Staging in an intercalation compound, with V₄, V₅, V₆, V₇, V₈ and μ

Each gallery of an infinite layered host is empty or full, n = 0 or 1, and full galleries must be at least 4 apart. The energy is the sum over i of w = V₄nᵢ₋₄nᵢ + V₅nᵢ₋₅nᵢ + V₆nᵢ₋₆nᵢ + V₇nᵢ₋₇nᵢ + V₈nᵢ₋₈nᵢ − μnᵢ. Bound the least energy per gallery, E₀, over all sequences, for (V₄, V₅, V₆, V₇, V₈, μ) = (−3, 1, 2, −2, 2, 1), (4, 3, 1, 1, 1, 10) and (3, 3, 3, −1, 2, 12).

A sequence is a walk v → v′ on 19 states, the last eight symbols, and w(x) is the cost of appending x, with × if that is forbidden. For any function u, u(v′) − u(v) telescopes, so E₀ ≥ min [w + u(v′) − u(v)] over all steps. Any cycle's mean cost is an upper bound, and the best u reaches the minimum mean cycle.

For (−3, 1, 2, −2, 2, 1), no step is cheaper than appending 1 to 00001000, so E₀ ≥ −3 − 1 = −4. Howard's policy iteration chooses one step p from each state, at first the cheapest. It keeps the best cycle, reroutes the states that miss it, and solves u(v) = w − (cycle mean) + u(v′) along p. The next round takes the steps of least w + u(v′). The table gives each round's p, after rerouting, and its u.

v | w(0) | w(1) | p₁ | u₁ | p₂ | u₂
00000000 | 0 | −1 | 1 | −5/2 | 1 | 3/11
00000001 | 0 | × | 0 | −2 | 0 | 7/11
00000010 | 0 | × | 0 | −5/2 | 0 | 0
00000100 | 0 | × | 0 | −3 | 0 | −7/11
00001000 | 0 | −4 | 1 | −7/2 | 1 | −14/11
00010000 | 0 | 0 | 0 | −7/2 | 0 | −5/11
00010001 | 0 | × | 0 | 0 | 0 | 23/11
00100000 | 0 | 1 | 0 | −4 | 0 | −12/11
00100001 | 0 | × | 0 | −2 | 0 | 7/11
00100010 | 0 | × | 0 | −1/2 | 0 | 16/11
01000000 | 0 | −3 | 1 | −9/2 | 1 | −19/11
01000001 | 0 | × | 0 | −2 | 0 | 7/11
01000010 | 0 | × | 0 | −5/2 | 0 | 0
01000100 | 0 | × | 0 | −1 | 0 | 9/11
10000000 | 0 | 1 | 0 | −2 | 0 | 10/11
10000001 | 0 | × | 0 | −2 | 0 | 7/11
10000010 | 0 | × | 0 | −5/2 | 0 | 0
10000100 | 0 | × | 0 | −3 | 0 | −7/11
10001000 | 0 | −2 | 1 | −3/2 | 0 | 2/11

Gaps are relative to the full range of the energy per gallery, from the minimum to the maximum mean cycle, 53/66.
Round 1: repeating (0001) gives E₀ ≤ −1/2. The worst step, 10001000 → 00010000, gives E₀ ≥ −7/2 + 3/2 = −2, a gap of 187%.
Round 2: repeating (00100000010) gives E₀ ≤ −7/11. Take u = u₂. Then no excess Δ = w + u(v′) − u(v) + 7/11 is negative:

v | u | Δ(0) | Δ(1)
00000000 | 3/11 | 7/11 | 0
00000001 | 7/11 | 0 | ×
00000010 | 0 | 0 | ×
00000100 | −7/11 | 0 | ×
00001000 | −14/11 | 16/11 | 0
00010000 | −5/11 | 0 | 19/11
00010001 | 23/11 | 0 | ×
00100000 | −12/11 | 0 | 37/11
00100001 | 7/11 | 0 | ×
00100010 | 16/11 | 0 | ×
01000000 | −19/11 | 36/11 | 0
01000001 | 7/11 | 0 | ×
01000010 | 0 | 0 | ×
01000100 | 9/11 | 0 | ×
10000000 | 10/11 | 0 | 15/11
10000001 | 7/11 | 0 | ×
10000010 | 0 | 0 | ×
10000100 | −7/11 | 0 | ×
10001000 | 2/11 | 0 | 6/11

Δ vanishes along 00010001 → 00100010 → 01000100 → 10001000 → 00010000 → 00100000 → 01000000 → 10000001 → 00000010 → 00000100 → 00001000 → 00010001, which repeats (00000010001), with spacings 7 and 4, so E₀ = (V₄ + V₇ − 2μ)/11 = −7/11. No other cycle ties. A cheapest fault, …(00000010001) 0001 (00000010001)…, pays 6/11 on 10001000 → 00010001. Now vary μ alone. As E₀ is concave, certificates at the crossings and limits (not shown) prove the whole table.

a ground state | E₀ | range
(0) | 0 | μ ≤ −5/2
(00000010001) | (−5 − 2μ)/11 | −5/2 ≤ μ ≤ 3
(0001) | (−1 − μ)/4 | μ ≥ 3

For (4, 3, 1, 1, 1, 10), no step is cheaper than appending 1 to 00000000, so E₀ ≥ −10.

v | w(0) | w(1) | p₁ | u₁ | p₂ | u₂
00000000 | 0 | −10 | 1 | −39/4 | 1 | −11/2
00000001 | 0 | × | 0 | −1 | 0 | 3
00000010 | 0 | × | 0 | −9/4 | 0 | 3/2
00000100 | 0 | × | 0 | −7/2 | 0 | 0
00001000 | 0 | −6 | 1 | −19/4 | 0 | −3/2
00010000 | 0 | −7 | 1 | −27/4 | 0 | −3
00010001 | 0 | × | 0 | 0 | 0 | 3
00100000 | 0 | −9 | 1 | −35/4 | 1 | −9/2
00100001 | 0 | × | 0 | −1 | 0 | 3
00100010 | 0 | × | 0 | −5/4 | 0 | 3/2
01000000 | 0 | −9 | 1 | −35/4 | 1 | −9/2
01000001 | 0 | × | 0 | −1 | 0 | 3
01000010 | 0 | × | 0 | −9/4 | 0 | 3/2
01000100 | 0 | × | 0 | −5/2 | 0 | 0
10000000 | 0 | −9 | 1 | −35/4 | 1 | −9/2
10000001 | 0 | × | 0 | −1 | 0 | 3
10000010 | 0 | × | 0 | −9/4 | 0 | 3/2
10000100 | 0 | × | 0 | −7/2 | 0 | 0
10001000 | 0 | −5 | 1 | −15/4 | 0 | −3/2

Gaps are relative to the full range, 3/2.
Round 1: repeating (0001) gives E₀ ≤ −5/4. The worst step, 10001000 → 00010000, gives E₀ ≥ −27/4 + 15/4 = −3, a gap of 117%.
Round 2: repeating (000100) gives E₀ ≤ −3/2. Take u = u₂. Then no excess Δ = w + u(v′) − u(v) + 3/2 is negative:

v | u | Δ(0) | Δ(1)
00000000 | −11/2 | 3/2 | 0
00000001 | 3 | 0 | ×
00000010 | 3/2 | 0 | ×
00000100 | 0 | 0 | ×
00001000 | −3/2 | 0 | 0
00010000 | −3 | 0 | 1/2
00010001 | 3 | 0 | ×
00100000 | −9/2 | 3/2 | 0
00100001 | 3 | 0 | ×
00100010 | 3/2 | 0 | ×
01000000 | −9/2 | 3/2 | 0
01000001 | 3 | 0 | ×
01000010 | 3/2 | 0 | ×
01000100 | 0 | 0 | ×
10000000 | −9/2 | 1/2 | 0
10000001 | 3 | 0 | ×
10000010 | 3/2 | 0 | ×
10000100 | 0 | 0 | ×
10001000 | −3/2 | 0 | 1

Δ vanishes along 01000001 → 10000010 → 00000100 → 00001000 → 00010000 → 00100000 → 01000001, which repeats (000001), which is stage 6, so E₀ = (V₆ − μ)/6 = −3/2. Other cycles, such as (0000010001), have no excess either. In all, 11 steps on 10 states lie on such cycles. The largest eigenvalue of their adjacency matrix is the root 1.0926 of x¹⁰ − x⁴ − 1, whose logarithm, 0.089, is the residual entropy per gallery. Now vary μ alone.

a ground state | E₀ | range
(0) | 0 | μ ≤ 0
(000000001) | −μ/9 | 0 ≤ μ ≤ 3
(000001) | (1 − μ)/6 | 3 ≤ μ ≤ 10
(0000010001) | (5 − 2μ)/10 | 10 ≤ μ ≤ 25/2
(000010001) | (7 − 2μ)/9 | 25/2 ≤ μ ≤ 17
(0001) | (5 − μ)/4 | μ ≥ 17

For (3, 3, 3, −1, 2, 12), no step is cheaper than appending 1 to 01000000, so E₀ ≥ −1 − 12 = −13.

v | w(0) | w(1) | p₁ | u₁ | p₂ | u₂ | p₃ | u₃
00000000 | 0 | −12 | 1 | −49/4 | 1 | −24/5 | 1 | −8
00000001 | 0 | × | 0 | −2 | 0 | 27/5 | 0 | 2
00000010 | 0 | × | 0 | −15/4 | 0 | 18/5 | 0 | 0
00000100 | 0 | × | 0 | −11/2 | 0 | 9/5 | 0 | −2
00001000 | 0 | −9 | 1 | −29/4 | 0 | 0 | 1 | −4
00010000 | 0 | −9 | 1 | −37/4 | 1 | −9/5 | 0 | −5
00010001 | 0 | × | 0 | 0 | 0 | 27/5 | 0 | 3
00100000 | 0 | −9 | 1 | −37/4 | 0 | −4 | 0 | −7
00100001 | 0 | × | 0 | −2 | 0 | 27/5 | 0 | 2
00100010 | 0 | × | 0 | −7/4 | 0 | 18/5 | 0 | 1
01000000 | 0 | −13 | 1 | −53/4 | 1 | −29/5 | 1 | −9
01000001 | 0 | × | 0 | −2 | 0 | 27/5 | 0 | 2
01000010 | 0 | × | 0 | −15/4 | 0 | 18/5 | 0 | 0
01000100 | 0 | × | 0 | −7/2 | 0 | 9/5 | 0 | −1
10000000 | 0 | −10 | 1 | −41/4 | 0 | −3 | 0 | −6
10000001 | 0 | × | 0 | −2 | 0 | 27/5 | 0 | 2
10000010 | 0 | × | 0 | −15/4 | 0 | 18/5 | 0 | 0
10000100 | 0 | × | 0 | −11/2 | 0 | 9/5 | 0 | −2
10001000 | 0 | −7 | 1 | −21/4 | 0 | 0 | 0 | −3

Gaps are relative to the full range, 2.
Round 1: repeating (0001) gives E₀ ≤ −7/4. A worst step, 00100000 → 01000000, gives E₀ ≥ −53/4 + 37/4 = −4, a gap of 113%.
Round 2: repeating (01000) gives E₀ ≤ −9/5. The worst step, 00001000 → 00010001, gives E₀ ≥ −9 + 27/5 = −18/5, a gap of 90%.
Round 3: repeating (00100000010) gives E₀ ≤ −2. Take u = u₃. Then no excess Δ = w + u(v′) − u(v) + 2 is negative:

v | u | Δ(0) | Δ(1)
00000000 | −8 | 2 | 0
00000001 | 2 | 0 | ×
00000010 | 0 | 0 | ×
00000100 | −2 | 0 | ×
00001000 | −4 | 1 | 0
00010000 | −5 | 0 | 0
00010001 | 3 | 0 | ×
00100000 | −7 | 0 | 2
00100001 | 2 | 0 | ×
00100010 | 1 | 0 | ×
01000000 | −9 | 5 | 0
01000001 | 2 | 0 | ×
01000010 | 0 | 0 | ×
01000100 | −1 | 0 | ×
10000000 | −6 | 0 | 0
10000001 | 2 | 0 | ×
10000010 | 0 | 0 | ×
10000100 | −2 | 0 | ×
10001000 | −3 | 0 | 1

Δ vanishes along 00010001 → 00100010 → 01000100 → 10001000 → 00010000 → 00100001 → 01000010 → 10000100 → 00001000 → 00010001, which repeats (000010001), with spacings 5 and 4, so E₀ = (V₄ + V₅ − 2μ)/9 = −2. Other cycles, such as (00000010001), have no excess either. In all, 15 steps on 14 states lie on such cycles. The largest eigenvalue of their adjacency matrix is the root 1.0720 of x¹¹ − x² − 1, whose logarithm, 0.070, is the residual entropy per gallery. Now vary μ alone.

a ground state | E₀ | range
(0) | 0 | μ ≤ −1
(0000001) | (−1 − μ)/7 | −1 ≤ μ ≤ 25/3
(00000010001) | (2 − 2μ)/11 | 25/3 ≤ μ ≤ 12
(000010001) | (6 − 2μ)/9 | 12 ≤ μ ≤ 21
(0001) | (5 − μ)/4 | μ ≥ 21